The order of levels in an inverse-square-plus-quartic potential in three dimensions

(a) A particle in three dimensions has H = −∇² + V with V = 4r⁴ + 2/r² (ħ²/2m = 1). Let E(n, ℓ) be the level with n radial nodes and angular momentum ℓ ≥ 0. Place E(1, 0) among the nodeless levels E(0, ℓ).
(b) A particle in three dimensions has H = −∇² + V with V = 4r⁴ + 6/r² (ħ²/2m = 1). Place E(1, 2) among the nodeless levels E(0, ℓ). The rest is as in (a).

Bounds are rounded outwards (lower ones down, upper ones up). Percentages come from the rounded numbers as printed.

(a) Sector ℓ = 0. Here ∇²ψ = ψ″ + 2ψ′/r, with weight r². Let ξ = P exp(−∫W dr) have one node. States that vanish at ξ's node form a subspace of codimension one, on which Barta's argument works on each side, so E(1, 0) ≥ inf U with U = Hξ/ξ = V + div W − W² + (2WP′ − ∇²P)/P and div W = W′ + 2W/r. W is chosen to cancel the pole, and primes mean d/dr. Take P = r² − 3/4 and W = 13r/4 − 15/(16r). Then
  2WP′ − ∇²P = 13r² − 39/4 = 13(r² − 3/4)
  V + div W − W² = 4r⁴ − 169r²/16 + 507/32 + 47/(256r²)
  U = 4r⁴ − 169r²/16 + 923/32 + 47/(256r²)
  r²(U − 22) = 4r⁶ − 169r⁴/16 + 219r²/32 + 47/256 = (r² − 4/3)²(4r² + 77/768) + r⁴/256 + 37/6912 ≥ 0
so E(1, 0) ≥ 22.

Take φ = r^(3/2) e^(−2r²) and the orthogonal χ = (r² − 3/4)φ. Matrix elements are taken as (g, Hh) = ∫(g′h′ + Vgh). Averaging over the normalized φ², ⟨rⁿ⁺²⟩/⟨rⁿ⟩ = (n + 6)/8, so ⟨1/r²⟩ = 2, ⟨r²⟩ = 3/4, ⟨r⁴⟩ = 3/4, ⟨r⁶⟩ = 15/16 and ⟨r⁸⟩ = 45/32. Then
  (φ, Hφ) = ⟨4r⁴ + 16r² − 12 + 17/(4r²)⟩ = 3 + 12 − 12 + 17/2 = 23/2
  (φ, Hχ) = ⟨4r⁶ + 13r⁴ − 32r² + 65/4 − 51/(16r²)⟩ = 15/4 + 39/4 − 24 + 65/4 − 51/8 = −5/8
  (χ, Hχ) = ⟨4r⁸ + 10r⁶ − 199r⁴/4 + 213r²/4 − 141/8 + 153/(64r²)⟩ = 45/8 + 75/8 − 597/16 + 639/16 − 141/8 + 153/32 = 153/32
  ‖χ‖² = ⟨r⁴ − 3r²/2 + 9/16⟩ = 3/4 − 9/8 + 9/16 = 3/16
The Ritz values solve (E − 23/2)(E − 51/2) = 25/12, so E(0, 0) ≤ 37/2 − √(7² + 25/12) = 37/2 − √1839/6 < 11.36 and E(1, 0) ≤ 37/2 + √(7² + 25/12) = 37/2 + √1839/6 < 25.65.

Sector ℓ = 2, where ψ = r²f(r) times a harmonic and the weight is r⁶. Take f = φ = r e^(−2r²), so that f′/φ = 1/r − 4r. Averaging over the normalized φ², ⟨rⁿ⁺²⟩/⟨rⁿ⟩ = (n + 9)/8, so ⟨1/r²⟩ = 8/7, ⟨r²⟩ = 9/8 and ⟨r⁴⟩ = 99/64. Then
  kinetic = ⟨16r² − 8 + 1/r²⟩ = 18 − 8 + 8/7 = 78/7
  potential = ⟨4r⁴ + 2/r²⟩ = 99/16 + 16/7 = 949/112
and E(0, 2) ≤ 78/7 + 949/112 = 2197/112 < 19.62.

Sector ℓ = 4, where ψ = r⁴f(r) times a harmonic and the weight is r¹⁰. Here H ≥ inf U with U = V + div W − W² and div W = W′ + 10W/r. For W = 3r,
  div W = 33 and W² = 9r²
  U = 4r⁴ − 9r² + 33 + 2/r²
  r²(U − 117/4) = 4r⁶ − 9r⁴ + 15r²/4 + 2 = (r² − 5/4)²(4r² + 1) + 7/16 ≥ 0
so E(0, 4) ≥ 117/4 = 29.25.

So E(0, 2) < E(1, 0) < E(0, 4), with 22.00 ≤ E(1, 0) ≤ 25.65, a width of 26% of its numerical height above E(0, 0). These bounds don't place E(0, 3). Numerically (uncertified), E(1, 0) ≈ 25.450, E(0, 0) ≈ 11.284, E(0, 2) ≈ 19.564, E(0, 3) ≈ 25.556 and E(0, 4) ≈ 32.203.

(b) Sector ℓ = 2. Writing ψ = r²Yf(r), with Y a spherical harmonic, makes f a radial function in 7 dimensions, with ∇²f = f″ + 6f′/r and weight r⁶. The isotonic potential V₀ = 16r² + 6/r² has levels eₙ = 4(4n + 9). Since
  V − V₀ + 16 = 4r⁴ − 16r² + 16 = 4(r² − 2)² ≥ 0
min–max gives E(1, 2) ≥ 52 − 16 = 36.

Take φ = r² e^(−9r²/4) and the orthogonal χ = (r² − 11/9)φ. Averaging over the normalized φ², ⟨rⁿ⁺²⟩/⟨rⁿ⟩ = (n + 11)/9, so ⟨1/r²⟩ = 1, ⟨r²⟩ = 11/9, ⟨r⁴⟩ = 143/81, ⟨r⁶⟩ = 715/243 and ⟨r⁸⟩ = 12155/2187. Then
  (φ, Hφ) = ⟨4r⁴ + 81r²/4 − 18 + 10/r²⟩ = 572/81 + 99/4 − 18 + 10 = 7715/324
  (φ, Hχ) = ⟨4r⁶ + 553r⁴/36 − 207r²/4 + 36 − 110/(9r²)⟩ = 2860/243 + 79079/2916 − 253/4 + 36 − 110/9 = −851/1458
  (χ, Hχ) = ⟨4r⁸ + 377r⁶/36 − 12883r⁴/162 + 473r²/4 − 550/9 + 1210/(81r²)⟩ = 48620/2187 + 269555/8748 − 1842269/13122 + 5203/36 − 550/9 + 1210/81 = 144397/13122
  ‖χ‖² = ⟨r⁴ − 22r²/9 + 121/81⟩ = 143/81 − 242/81 + 121/81 = 22/81
The Ritz values solve (E − 7715/324)(E − 13127/324) = 724201/577368, so E(0, 2) ≤ 10421/324 − √((451/54)² + 724201/577368) < 23.74 and E(1, 2) ≤ 10421/324 + √((451/54)² + 724201/577368) < 40.60.

Sector ℓ = 4, where ψ = r⁴f(r) times a harmonic and the weight is r¹⁰. Take f = φ = r e^(−2r²), so that f′/φ = 1/r − 4r. Averaging over the normalized φ², ⟨rⁿ⁺²⟩/⟨rⁿ⟩ = (n + 13)/8, so ⟨1/r²⟩ = 8/11, ⟨r²⟩ = 13/8 and ⟨r⁴⟩ = 195/64. Then
  kinetic = ⟨16r² − 8 + 1/r²⟩ = 26 − 8 + 8/11 = 206/11
  potential = ⟨4r⁴ + 6/r²⟩ = 195/16 + 48/11 = 2913/176
and E(0, 4) ≤ 206/11 + 2913/176 = 6209/176 < 35.28.

Sector ℓ = 5, where ψ = r⁵f(r) times a harmonic and the weight is r¹². Here H ≥ inf U with U = V + div W − W² and div W = W′ + 12W/r. For W = 8r²/5 + 22r/15,
  div W = 112r/5 + 286/15 and W² = 64r⁴/25 + 352r³/75 + 484r²/225
  U = 36r⁴/25 − 352r³/75 − 484r²/225 + 112r/5 + 286/15 + 6/r²
  r²(U − 37669/900) = 36r⁶/25 − 352r⁵/75 − 484r⁴/225 + 112r³/5 − 20509r²/900 + 6 = (r − 5/4)²[(r − 5/3)²(36r²/25 + 278r/75 + 1099/900) + 5r/108 + 9323/32400] + (577/1600)(r − 5/6)² ≥ 0
so E(0, 5) ≥ 37669/900 > 41.85.

So E(0, 4) < E(1, 2) < E(0, 5), with 36.00 ≤ E(1, 2) ≤ 40.60, a width of 27% of its numerical height above E(0, 2). Numerically (uncertified), E(1, 2) ≈ 40.434, E(0, 2) ≈ 23.689, E(0, 4) ≈ 35.185 and E(0, 5) ≈ 41.989.